Two-sided bounds on the three lowest ¹S levels of S¹⁴⁺

Two electrons move in continuous space around a fixed nucleus of charge 16. In atomic units,
H = p₁²/2 + p₂²/2 − 16/r₁ − 16/r₂ + 1/r₁₂.
The ¹S sector has L = 0, even parity and symmetry in the positions of 1 and 2. Its continuum starts at E∞ = −128, the 1s energy of S¹⁵⁺. Enclose its lowest levels E₁ ≤ E₂ ≤ E₃, relative to the binding energies Bₖ = E∞ − Eₖ.

Bounds and the final ranges are rounded outwards (lower ends down, upper ends up). Gaps, shortfalls and percentages in the text come from the printed numbers, unless stated otherwise.

Dropping the repulsion. Removing the positive term 1/r₁₂ lowers every level and leaves the hydrogenic energies −128/n₁² − 128/n₂², of which those with both particles above 1s lie in the continuum. So E₁ ≥ −256.00 (1s²), E₂ ≥ −160.00 (1s2s), E₃ ≥ −142.23 (1s3s) and E₄ ≥ −136.00 (1s4s). These products are symmetrized. The radial functions begin 1s ∝ exp(−16r), 2s ∝ (1 − 8r) exp(−8r), 3s ∝ (1 − (32/3)r + 19.0r²) exp(−(16/3)r) and 4s ∝ (1 − 12r + 32r² − (64/3)r³) exp(−4r).

Bazley's projection. Part of the repulsion can be put back: summed over the lowest j of these states, Cauchy–Schwarz gives 1/r₁₂ ≥ Σ |m⟩(D⁻¹)ₘₙ⟨n| with Dₘₙ = ⟨m|r₁₂|n⟩. For 1s², 1s2s, 1s3s and 1s4s,
D ≈ [0.137, −0.0398, −0.0168, −0.0100; −0.0398, 0.386, −0.114, −0.0480; −0.0168, −0.114, 0.849, −0.236; −0.0100, −0.0480, −0.236, 1.50],
D⁻¹ ≈ [7.60, 0.890, 0.305, 0.127; 0.890, 2.83, 0.445, 0.167; 0.305, 0.445, 1.31, 0.222; 0.127, 0.167, 0.222, 0.708],
whose diagonal keeps 76%, 76%, 78% and 74% of their mean repulsions 10.0, 3.71, 1.68 and 0.960. Adding such a matrix, unrounded, to the j energies and diagonalizing gives the bounds below, for some of the j tried. States left out keep their energies, and are named in brackets where they set a bound.
j | up to | E₁ ≥ | E₂ ≥ | E₃ ≥ | E₄ ≥
1 | 1s² | −248.69 | −160.00 (1s2s) | −142.23 (1s3s) | −136.00 (1s4s)
2 | 1s2s | −248.47 | −157.32 | −142.23 (1s3s) | −136.00 (1s4s)
3 | 1s3s | −248.42 | −157.21 | −140.98 | −136.00 (1s4s)
4 | 1s4s | −248.39 | −157.17 | −140.92 | −135.29
5 | 1s5s | −248.38 | −157.16 | −140.90 | −135.25
13 | 1s13s | −248.36 | −157.13 | −140.87 | −135.22

Temple and Lehmann. Take the bound on E₄ as ρ = −135.22. No level lies between E₃ and ρ, so (H − E₃)(H + 135.22) ≥ 0. Any ψ with ⟨H⟩ < −135.22 and variance σ² then gives E₃ ≥ ⟨H⟩ − σ²/(−135.22 − ⟨H⟩). Temple's bound uses the third Rayleigh–Ritz function, and Lehmann's the function that maximizes the right-hand side, among
ψ = P(Ω) exp(−16r₁ − 6.5r₂) + P(Ω − 2) exp(−24r₁ − 24r₂) + (1 ↔ 2),
where each P(n) is any polynomial of degree n in r₁, r₂, r₁₂ (absent for n < 0). For φ = exp(−16r₁ − 6.5r₂), with θᵢ the angle at particle i,
Hφ/φ ≈ −149.125 − 9.5/r₂ + 1/r₁₂,
[H, r₁₂]φ/φ ≈ −2/r₁₂ + 16 cos θ₁ + 6.5 cos θ₂,
so a factor 1 + 0.5r₁₂ cancels φ's pole at r₁₂ = 0. The table gives the Ritz upper bound, that function's variance, the two lower bounds, and the gap from Lehmann to Ritz.
Ω | terms | Ritz | σ² | Temple | Lehmann | gap/B₃ | seconds
1 | 4 | −22 | 30800 | – | – | – | 0.02
2 | 11 | −138.66 | 453 | −271 | −157 | 1.5 | 0.04
3 | 23 | −140.47 | 34.7 | −147.1 | −140.79 | 0.025 | 0.08
4 | 42 | −140.582 | 2.91 | −141.13 | −140.599 | 0.0014 | 0.2
5 | 69 | −140.58719 | 0.103 | −140.607 | −140.58815 | 7.6e-5 | 0.5
7 | 154 | −140.587332 | 4.16e-4 | −140.587410 | −140.587362 | 2.4e-6 | 2
9 | 290 | −140.5873323 | 5.76e-5 | −140.587344 | −140.5873371 | 3.8e-7 | 7
Up to Ω = 1 the Ritz value exceeds −135.22, so no lower bound is given. At Ω = 3, by the unrounded values, Lehmann gives up about 0.099 in ⟨H⟩ to cut σ² from 34.7 to 2.11. Interval arithmetic certifies −140.5873371 ≤ E₃ ≤ −140.5873323, and the upper bound gives the scale B₃ ≈ 12.59.

A certificate of 10 terms:
ψ = (1 − 9.22r₂ + 8.48r₂² − 0.655r₂r₁₂ + 1.19r₂²r₁₂ + 31.4r₂⁴) exp(−16r₁ − 6.5r₂) + (−0.523r₂ + 0.492r₁₂ + 10.5r₂r₁₂ − 2.26r₁₂²) exp(−24r₁ − 24r₂) + (1 ↔ 2)
has ⟨H⟩ ≈ −140.5539 and σ² ≈ 0.438. Subtracting 0.438/5.3339 gives E₃ ≥ −140.637, which is 0.0039 B₃ short of the upper bound. Refitting without each term in turn, with unrounded coefficients, multiplies the shortfall by 130, 110, 25, 2.0, 1.6, 300, 1.3, 3.2, 2.3, 1.5.

Where the slack in E₃ is. By quadrature, each range of the larger distance holds these shares of the Ritz function's probability and variance:
max(r₁, r₂) | probability at Ω = 5 | σ² at Ω = 3 | σ² at Ω = 5
below 0.03 | < 0.1% | 37.8% | 57.1%
0.03 to 0.2 | 2.5% | 37.7% | 23.9%
0.2 to 0.9 | 47.3% | 21.6% | 13.8%
0.9 to 2 | 50.1% | 2.9% | 4.8%
above 2 | 0.1% | < 0.1% | 0.4%

Level 2. The lower bound on E₃, rounded down, now serves as ρ = −140.6, with
ψ = P(Ω) exp(−16r₁ − 9.8r₂) + P(Ω − 2) exp(−31r₁ − 31r₂) + (1 ↔ 2). Its first term has Hφ/φ ≈ −176.02 − 6.2/r₂ + 1/r₁₂.
Ω | terms | Ritz | σ² | Temple | Lehmann | gap/B₂ | seconds
1 | 4 | −153 | 455 | −190 | −183 | 1.1 | 0.01
2 | 11 | −156.28 | 57.1 | −160.0 | −156.67 | 0.014 | 0.02
3 | 23 | −156.400 | 3.25 | −156.61 | −156.424 | 8.5e-4 | 0.08
4 | 42 | −156.4046 | 0.122 | −156.4124 | −156.4076 | 1.1e-4 | 0.1
5 | 69 | −156.40473 | 0.0136 | −156.40560 | −156.40513 | 1.4e-5 | 0.5
7 | 154 | −156.4047399 | 3.30e-4 | −156.404761 | −156.404751 | 3.9e-7 | 2
9 | 290 | −156.4047400 | 4.15e-5 | −156.4047427 | −156.4047413 | 4.6e-8 | 8
At Ω = 2, by the unrounded values, Lehmann gives up about 0.14 in ⟨H⟩ to cut σ² from 57.1 to 8.10. So −156.4047413 ≤ E₂ ≤ −156.4047400, and the upper bound gives the scale B₂ ≈ 28.40.

A certificate of 9 terms:
ψ = (1 − 5.8r₂ − 0.19r₁ + 0.34r₁₂ − 14r₂² − 1.2r₁₂² − 16r₂²r₁₂ + 9r₂r₁₂² − 44r₂⁴) exp(−16r₁ − 9.8r₂) + (1 ↔ 2)
has ⟨H⟩ ≈ −156.384 and σ² ≈ 2.32. Subtracting 2.32/15.784 gives E₂ ≥ −156.54, which is 0.0048 B₂ short of the upper bound. Refitted without each term in turn, the shortfall grows by factors of 90, 41, 1.7, 4.7, 11, 1.9, 2.1, 1.9, 3.0.

What mattered for E₂. With the space at Ω = 5 restricted in one way at a time, the unrounded bounds lie this far from the unrounded Ritz value at Ω = 9, in units of B₂:
restriction | terms | Ritz above | Lehmann below
full space | 69 | 1.8e-7 | 1.3e-5
without exp(−31r₁ − 31r₂) | 56 | 1.1e-6 | 1.1e-4
no r₁₂ in P | 27 | 2.4e-4 | 0.012
even powers of r₁₂ in P | 42 | 4.0e-5 | 0.0090
P linear in r₁₂ | 46 | 7.8e-6 | 8.9e-4
P quadratic in r₁₂ | 58 | 6.0e-7 | 7.7e-5
exact cusps for each exponential | 44 | 4.6e-7 | 2.2e-5

Level 1. The lower bound on E₂, rounded down, now serves as ρ = −156.5, with
ψ = P(Ω) exp(−16r₁ − 20r₂) + P(Ω − 2) exp(−44r₁ − 44r₂) + (1 ↔ 2). Its first term has Hφ/φ ≈ −328 + 4/r₂ + 1/r₁₂.
Ω | terms | Ritz | σ² | Temple | Lehmann | gap/B₁ | seconds
0 | 1 | −240.7 | 3670 | −285 | −285 | 0.37 | 0.01
1 | 4 | −246.03 | 144 | −247.7 | −246.48 | 0.0038 | 0.01
2 | 11 | −246.1559 | 3.52 | −246.196 | −246.1658 | 8.4e-5 | 0.03
3 | 23 | −246.15706 | 0.291 | −246.1604 | −246.1588 | 1.5e-5 | 0.08
5 | 69 | −246.157125 | 0.00810 | −246.157216 | −246.157174 | 4.1e-7 | 0.6
7 | 154 | −246.15712646 | 1.94e-4 | −246.1571287 | −246.1571277 | 1.0e-8 | 2
At Ω = 2, by the unrounded values, Lehmann gives up about 0.0056 in ⟨H⟩ to cut σ² from 3.52 to 1.38. So −246.1571277 ≤ E₁ ≤ −246.15712646, and the upper bound gives the scale B₁ ≈ 118.2.

A certificate of 8 terms:
ψ = (1 + 4.1r₁ + 0.41r₁₂ − 6.3r₂² + 15r₁r₂ + 3.1r₂r₁₂ − 1.4r₁₂² + 33r₁r₂²) exp(−16r₁ − 20r₂) + (1 ↔ 2)
has ⟨H⟩ ≈ −246.149817 and σ² ≈ 1.4775. Subtracting 1.4775/89.649817 gives E₁ ≥ −246.1663, which is 7.8e-5 B₁ short of the upper bound. Refitted without each term in turn, the shortfall grows by factors of 5600, 170, 15, 3.3, 43, 3.7, 6.4, 3.2.

Uncertified moments of three trial functions for E₁, where a cusp is the mean logarithmic slope of ψ at contact:
function | Ritz, Ω = 2 | Lehmann, Ω = 2 | Ritz, Ω = 7
⟨r₁⟩ = ⟨r₂⟩ | 0.09598 | 0.09550 | 0.09601
⟨r₁₂⟩ | 0.1408 | 0.1400 | 0.1409
⟨1/r₁₂⟩ | 9.688 | 9.725 | 9.686
cusp in r₁ (Kato's value: −16) | −15.98 | −16.01 | −16.00
cusp in r₁₂ (Kato's value: 0.5) | 0.388 | 0.449 | 0.499

Larger spaces. Extra terms can go into a higher degree, or into tighter exponentials. With each ρ unchanged:
level | added to ψ | Ω | terms | Ritz | Lehmann | gap/Bₖ | seconds
E₁ | none | 11 | 489 | −246.157126474 | −246.157126504 | 2.5e-10 | 30
E₁ | P(Ω − 3) exp(−130r₁ − 130r₂) | 10 | 451 | −246.1571264742 | −246.1571264754 | 1.0e-11 | 30
E₁ | P(Ω − 3) exp(−130r₁ − 130r₂) + P(Ω − 4) exp(−400r₁ − 400r₂) | 12 | 836 | −246.157126474254 | −246.157126474268 | 1.2e-13 | 100
E₂ | none | 11 | 489 | −156.40474002 | −156.40474034 | 1.1e-8 | 20
E₂ | P(Ω − 3) exp(−93r₁ − 93r₂) | 10 | 451 | −156.404740021 | −156.404740032 | 3.9e-10 | 10
E₂ | P(Ω − 3) exp(−93r₁ − 93r₂) + P(Ω − 4) exp(−280r₁ − 280r₂) | 12 | 836 | −156.40474002131 | −156.40474002145 | 4.9e-12 | 60
E₃ | none | 11 | 489 | −140.5873323 | −140.5873337 | 1.1e-7 | 30
E₃ | P(Ω − 3) exp(−72r₁ − 72r₂) | 10 | 451 | −140.587332311 | −140.587332336 | 2.0e-9 | 30
E₃ | P(Ω − 3) exp(−72r₁ − 72r₂) + P(Ω − 4) exp(−220r₁ − 220r₂) | 12 | 836 | −140.58733231115 | −140.58733231145 | 2.4e-11 | 100
Each level's first gap divided by its second is 25 for E₁, 28 for E₂ and 55 for E₃. The best bounds are −246.157126474268 ≤ E₁ ≤ −246.157126474254, −156.40474002145 ≤ E₂ ≤ −156.40474002131 and −140.58733231145 ≤ E₃ ≤ −140.58733231115.

Bazley's slack. At j = 13, with an eigenvector of about 1.00 1s² − 0.010 1s2s − 0.0032 1s3s − 0.0015 1s4s + …, the bound E₁ ≥ −248.36 falls short of the best upper bound by 0.019 B₁. By the unrounded bounds, adding the single state 2s² recovers 0.13% of the shortfall, 2p² 0.45%, 2s3s 0.028%, 2p3p 0.14%, 3s² 0.0022% and 3p² 0.016%. These gains needn't add, and these states together recover 1.2%.

What follows. Far out, the outer electron feels −15/r, so B = 112.5/ν² defines an effective quantum number ν. One unit of energy is about 27.211 eV, and the approximate values come from the lower ends. The last 3 columns show how far each lower bound falls short of the best upper one, divided by that level's scale.
k | Bₖ | ≈ Bₖ in eV | ν | no repulsion | Bazley | Lehmann
1 | 118.157126474254 to 118.157126474268 | 3220 | 0.975 to 0.976 | 0.083 | 0.019 | 1.2e-13
2 | 28.40474002131 to 28.40474002145 | 773 | 1.9901 to 1.9902 | 0.13 | 0.026 | 4.9e-12
3 | 12.58733231115 to 12.58733231145 | 343 | 2.989 to 2.990 | 0.13 | 0.022 | 2.4e-11